The spinless Salpeter equation for a particle of mass 1 in a sum of two powers

In the continuum in three dimensions (ħ = c = 1), H = √(p² + 1) + V(r), with V = r² + 4√r. Bound the lowest level E for ℓ = 0, 1 and 2. Gaps are relative to the kinetic energy, without the rest mass.

Bounds are rounded outwards (lower ones down, upper ones up). Gaps and other percentages come from the printed numbers.

Two local substitutes for the root give lower bounds. One is Herbst's inequality, which in the sector ℓ is |p| ≥ C/r with C = 2Γ(ℓ/2 + 1)²/Γ(ℓ/2 + ½)². It's applied after √(p² + 1) ≥ s|p| + √(1 − s²) for any s in [0, 1]. The other uses that the square root is operator monotone: for any φ(r), 1 + p² ≥ M = 1 + φ′ + (2ℓ + 2)φ/r − φ², so H ≥ V + √M if M ≥ 0. From above, the root lies below each tangent (1 + p² + μ²)/(2μ), which gives a Schrödinger operator, and Ritz's method can take it exactly in momentum space. All bounds are proved in interval arithmetic. Brackets show the gap to the best bound on the other side.

For ℓ = 0, where the kinetic energy is about 1.58 (uncertified):
- With C = 2/π and s = 0.87, V + 0.87C/r ≥ 4.066, with its minimum at r ≈ 0.37, and the mass adds about 0.493, so E ≥ 4.55 (77%).
- φ = 9r e^(−2r) gives M = 1 + 27e^(−2r) − 18r e^(−2r) − 81r²e^(−4r) and E ≥ 5.25 (33%), tightest at r ≈ 0.59.
- φ = 8.5r e^(−2r) + 3.7r/(4 + r²) gives M = 1 + 11.1/(4 + r²) − 21.09r²/(4 + r²)² + 25.5e^(−2r) − 17r e^(−2r) − 62.9r²e^(−2r)/(4 + r²) − 72.25r²e^(−4r) and E ≥ 5.40 (23%), tightest at r ≈ 0 and 0.66.
- The best φ solves a Klein–Gordon problem: a validated node count shows 1 + p² ≥ max(5.62 − V, 0)², so E ≥ 5.62 (9.5%).
- The nonrelativistic tangent μ = 1 adds 1 to the level of p²/2 + V, at most 5.726, so E ≤ 6.73 (70%).
- The tangent μ = 2.6 adds about 1.492 to the level of p²/5.2 + V, at most 4.452, so E ≤ 5.95 (21%).
- The radial function e^(−2.8r) has ⟨V⟩ ≈ 3.191 and ⟨p²⟩ = 7.84, so Jensen's inequality would put its kinetic term below 2.974. Its momentum density, ∝ p²/(p² + 7.84)⁴, gives about 2.633, so E ≤ 5.83 (13%).
- Polynomials of 4, 6 and 8 terms times e^(−4r) give E ≤ 5.7700, 5.7695 and 5.7695 (1.7 s).
So 5.62 ≤ E ≤ 5.7695, a gap of 9.5%. The last Ritz step gained under 0.1% of that.

For ℓ = 1, where the kinetic energy is about 2.24 (uncertified):
- With C = π/2 and s = 0.93, V + 0.93C/r ≥ 5.89, with its minimum at r ≈ 0.62, and the mass adds about 0.368, so E ≥ 6.25 (43%).
- φ = 7/(2 + r) gives M = 1 + 28/(r(2 + r)) − 56/(2 + r)² and E ≥ 6.68 (23%), tightest at r ≈ 0.69.
- φ = 0.06/(2 + r) + 7.3r e^(−r) gives M = 1 + 0.24/(r(2 + r)) − 0.0636/(2 + r)² + 36.5e^(−r) − 7.3r e^(−r) − 0.876r e^(−r)/(2 + r) − 53.29r²e^(−2r) and E ≥ 7.01 (8.6%), tightest at r ≈ 0.038 and 0.75.
- The best φ gives E ≥ 7.117 (3.8%).
- The nonrelativistic tangent μ = 1 adds 1 to the level of p²/2 + V, at most 7.8069, so E ≤ 8.807 (75%).
- The tangent μ = 3.3 adds about 1.8015 to the level of p²/6.6 + V, at most 5.5554, so E ≤ 7.357 (11%).
- The radial function r e^(−3.4r) has ⟨V⟩ ≈ 3.9942 and ⟨p²⟩ = 11.56, so Jensen's inequality would put its kinetic term below 3.5441. Its momentum density, ∝ p⁴/(p² + 11.56)⁶, gives about 3.2658, so E ≤ 7.260 (6.4%).
- Polynomials of 4, 6 and 8 terms times r e^(−5r) give E ≤ 7.20286, 7.20265 and 7.20264 (1.8 s).
So 7.117 ≤ E ≤ 7.20264, a gap of 3.8%. The last Ritz step gained under 0.1% of that.

For ℓ = 2, where the kinetic energy is about 2.82 (uncertified):
- With C = 8/π and s = 0.96, V + 0.96C/r ≥ 7.273, with its minimum at r ≈ 0.80, and the mass adds about 0.280, so E ≥ 7.55 (29%).
- φ = 9.3r e^(−r) gives M = 1 + 65.1e^(−r) − 9.3r e^(−r) − 86.49r²e^(−2r) and E ≥ 8.13 (8.5%), tightest at r ≈ 0 and 0.96.
- φ = 7.4r e^(−r) + r/(0.5 + r) gives M = 1 + 7/(0.5 + r) − r/(0.5 + r)² − r²/(0.5 + r)² + 51.8e^(−r) − 7.4r e^(−r) − 14.8r²e^(−r)/(0.5 + r) − 54.76r²e^(−2r) and E ≥ 8.16 (7.4%), tightest at r ≈ 0.93.
- The best φ gives E ≥ 8.315 (1.9%).
- The nonrelativistic tangent μ = 1 adds 1 to the level of p²/2 + V, at most 9.6861, so E ≤ 10.687 (84%).
- The tangent μ = 3.9 adds about 2.0782 to the level of p²/7.8 + V, at most 6.4293, so E ≤ 8.508 (6.8%).
- The radial function r² e^(−4r) has ⟨V⟩ ≈ 4.5505 and ⟨p²⟩ = 16, so Jensen's inequality would put its kinetic term below 4.1232. Its momentum density, ∝ p⁶/(p² + 16)⁸, gives about 3.8750, so E ≤ 8.426 (3.9%).
- Polynomials of 4, 6 and 8 terms times r² e^(−6r) give E ≤ 8.36866, 8.36843 and 8.36843 (1.3 s).
So 8.315 ≤ E ≤ 8.36843, a gap of 1.9%. The last Ritz step gained under 0.1% of that.

The step from ℓ = 0 to ℓ = 1 is therefore between 1.34 and 1.59.